Delsarte–Yudin and Cohn–Woo three-point bounds for 11 particles on the sphere S² with the Gaussian core exp(−1.5r²)

N = 11 classical particles lie on the unit sphere in ℝ³, and r is the chord between two. The energy E sums exp(−1.5r²) over all 55 pairs, and E₀ is its minimum.

Bounds are rounded outwards (lower ones down, upper ones up). The percentages that pairs and triples leave or close come from the printed bounds.

With t = x·y = 1 − r²/2, a pair has f(t) = exp(3t − 3). The zonal polynomials of S² are P₁ = t, P₂ = (3t² − 1)/2, P₃ = (5t³ − 3t)/2, P₄ = (35t⁴ − 30t² + 3)/8, P₅ = (63t⁵ − 70t³ + 15t)/8, … By the addition theorem, each structure factor S_k = 1 + (2/11) Σ_pairs P_k(t) is a sum of squares. For h = Σ c_k P_k,
E = 60.5 c₀ − 5.5 h(1) + Σ_pairs (f − h) + 5.5 Σ_(k≥1) c_k S_k,
so E₀ ≥ 60.5 c₀ − 5.5 h(1) if h ≤ f and c₁, c₂, … ≥ 0.

Where should h touch f? The uniform moments are ⟨t^j⟩ = 0, 1/3, 0, 1/5, 0, … If S₁ to S_m vanished, a particle's 10 partners would have Σ t^j = 11⟨t^j⟩ − 1 = −1, 8/3, −1, 6/5, −1, … up to j = m. Rule m, the Gauss or Radau quadrature for these sums, puts w partners at each root t of a polynomial. As f's derivatives are nonnegative, its Hermite interpolant there is an h ≤ f. Each has c_k ≥ 0, and proves E₀ ≥ 5.5 Σ w f. The last column is the rule's own 1 + Σ w P_(m+1)(t), which no real configuration can make negative. All entries are calculated from the unrounded t and w.
m | polynomial | t (w) | f(t) | lower bound | S_(m+1)
1 | 10t + 1 | −1/10 (10) | 0.03688 | 2.02 | −3.9
2 | (t + 1)(27t − 5) | −1 (2.41), 5/27 (7.59) | 0.002479, 0.08677 | 3.65 | −3.4
3 | 21t² + 6t − 5 | −0.651 (4.58), 0.366 (5.42) | 0.007056, 0.1491 | 4.622 | −1.2
4 | (t + 1)(25t² + 2t − 5) | −1 (0.81), −0.489 (4.39), 0.409 (4.8) | 0.002479, 0.01148, 0.1698 | 4.7674 | 0.92
At m = 5, 10t³ + 15t² − 3 has a root outside (−1, 1). Rule 4 has S₆ = 4.7, S₇ = −0.66, S₈ = 0.12, S₉ = 0.40, S₁₀ = 1.5. Imposing S_k ≥ 0 up to k = 18 gives 4.7736.

For an explicit h of degree 4, round the nodes to −1, −0.5, −0.5, 0.4, 0.4 (doubled where h is tangent). Calculated unrounded and shown to 6 decimals, f's divided differences are
order 0: 0.002479, 0.011109, 0.011109, 0.165299, 0.165299
order 1: 0.01726, 0.033327, 0.171322, 0.495897
order 2: 0.032133, 0.153328, 0.360638
order 3: 0.086568, 0.230345
order 4: 0.102698
h = 0.002479 + 0.01726(t + 1) + 0.032133(t + 1)(t + 0.5) + 0.086568(t + 1)(t + 0.5)² + 0.102698(t + 1)(t + 0.5)²(t − 0.4)
= 0.047178 + 0.147995t + 0.251483t² + 0.250885t³ + 0.102698t⁴
= 0.151545 + 0.298526 P₁ + 0.22634 P₂ + 0.100354 P₃ + 0.023474 P₄.
Here f − h = (t + 1)(t + 0.5)²(t − 0.4)² f⁽⁵⁾(ξ)/120 ≥ 0, h(1) = 0.80024 and E₀ ≥ 4.767.

Could real particles follow rule 4? Call its shells A, B, C. The polynomials ℓ_a = Σ ℓ_ak P_k that are 1 on shell a and 0 on the others are 0.1852 + 0.1111 P₁ + 0.9259 P₂, 0.1649 − 1.2879 P₁ − 1.4528 P₂, 0.6499 + 1.1768 P₁ + 0.5269 P₂. Sums of their products would be uniform averages, so a pair in shell c, at t, would carry 11 Σ ℓ_ak ℓ_bk P_k(t)/n_k − ℓ_a(1)δ_bc − ℓ_b(1)δ_ac triangles with the other sides a and b, where n_k = 1, 3, 5 counts harmonics. The table uses the unrounded t and ℓ, and takes each triangle on one of its sides.
ab on c | Gram determinant | count
AA on A | −4 | −0.226
AB on A | −2.217 | 0.477
AC on A | −0.349 | −0.436
BB on A | −0.956 | −1.14
BC on A | −0.006 | 5.052
CC on A | −0.669 | 0.179
BB on B | 0.049 | 1.82
BC on B | 0.55 | 1.781
CC on B | 0.263 | 2.077
CC on C | 0.635 | 1.864
The count is negative for AA on A, AC on A and BB on A. The count is positive, although a negative determinant forbids the triangle, for AB on A, BC on A and CC on A.

For three distinct particles x, y, z let u = x·y, v = x·z, p = y·z − uv and q = (1 − u²)(1 − v²). The zonal polynomials of the azimuths about x become Q₀ = 1, Q₁ = p, Q₂ = 2p² − q, Q₃ = 4p³ − 3pq, Q₄ = 8p⁴ − 8p²q + q², Q₅ = 16p⁵ − 20p³q + 5pq², … Averaged over triples, M_k[i, j] = 9⟨u^i v^j Q_k⟩ + ⟨u^(i+j) (1 − u²)^k⟩ is positive semidefinite, by the same addition theorem, and the Gram determinant requires q ≥ p². A semidefinite program adds this up to total degree D, and interval arithmetic verifies its bound.
D | moments | nearest shells t (w) with w > 0.06, uncertified | lower bound | seconds
8 | 40 | −0.98 (0.8), −0.6 (2.2), −0.35 (2.3), 0.42 (4.6) | 4.7812 | 0.2
10 | 66 | …, −0.71 (0.5), −0.46 (3.5), 0.05 (0.5), 0.41 (4.1), 0.55 (0.3) | 4.7945 | 0.5
12 | 101 | …, −0.8 (0.9), −0.48 (3.2), −0.22 (0.7), 0.33 (1.5), 0.45 (3.2) | 4.8025 | 1.1
14 | 146 | −0.98 (0.7), −0.69 (1.2), −0.41 (3.4), 0.4 (4.5), 0.57 (0.2) | 4.8070 | 3.4
16 | 203 | −1 (0.6), −0.77 (0.9), −0.44 (3.7), 0.35 (3), 0.48 (1.8) | 4.8081 | 12
At D = 12, 14 and 16 the partners aren't all resolved into sharp shells. Each t is a group's mean, and the rms spread about the means is 0.05, 0.08 and 0.07.

The best of 1000 numerical descents has, numerically, the point group C2v and 5 kinds of site (4 + 2 + 2 + 2 + 1), with t from −0.998 to 0.531. Its verified energy gives 4.8081 ≤ E₀ ≤ 4.8350. Random positions average 9.144, so the correlation energy (the amount that the upper bound saves) is 4.309. Pairs alone leave 1.4% of the correlation energy. Triples close 12.4% of that at D = 8, 34.0% at D = 10, 47.1% at D = 12, 54.4% at D = 14 and 56.2% at D = 16, leaving 0.62%.

At D = 10 the gain over pairs (uncertified) falls to 3% without M₁, 26% without M₂ and 27% without M₃. It stays above 95% without any one of q ≥ p², M₀, M₄ and M₅. At D = 16, S₁ to S₈ are 0, 0.0025, 0, 0.10, 1.2, 3.5, 0.28, 0.13 in the relaxed optimum (where 0 means under 10⁻⁴) and 4.6×10⁻⁵, 0.0035, 0.020, 0.12, 1.4, 3.1, 0.36, 0.24 in the trial. On the trial, the certificate's slack comes from M₃ (21%), M₂ (19%), M₀ (19%), M₄ (15%), penalized triangles (15%), M₁ (9%) and smaller terms (2%).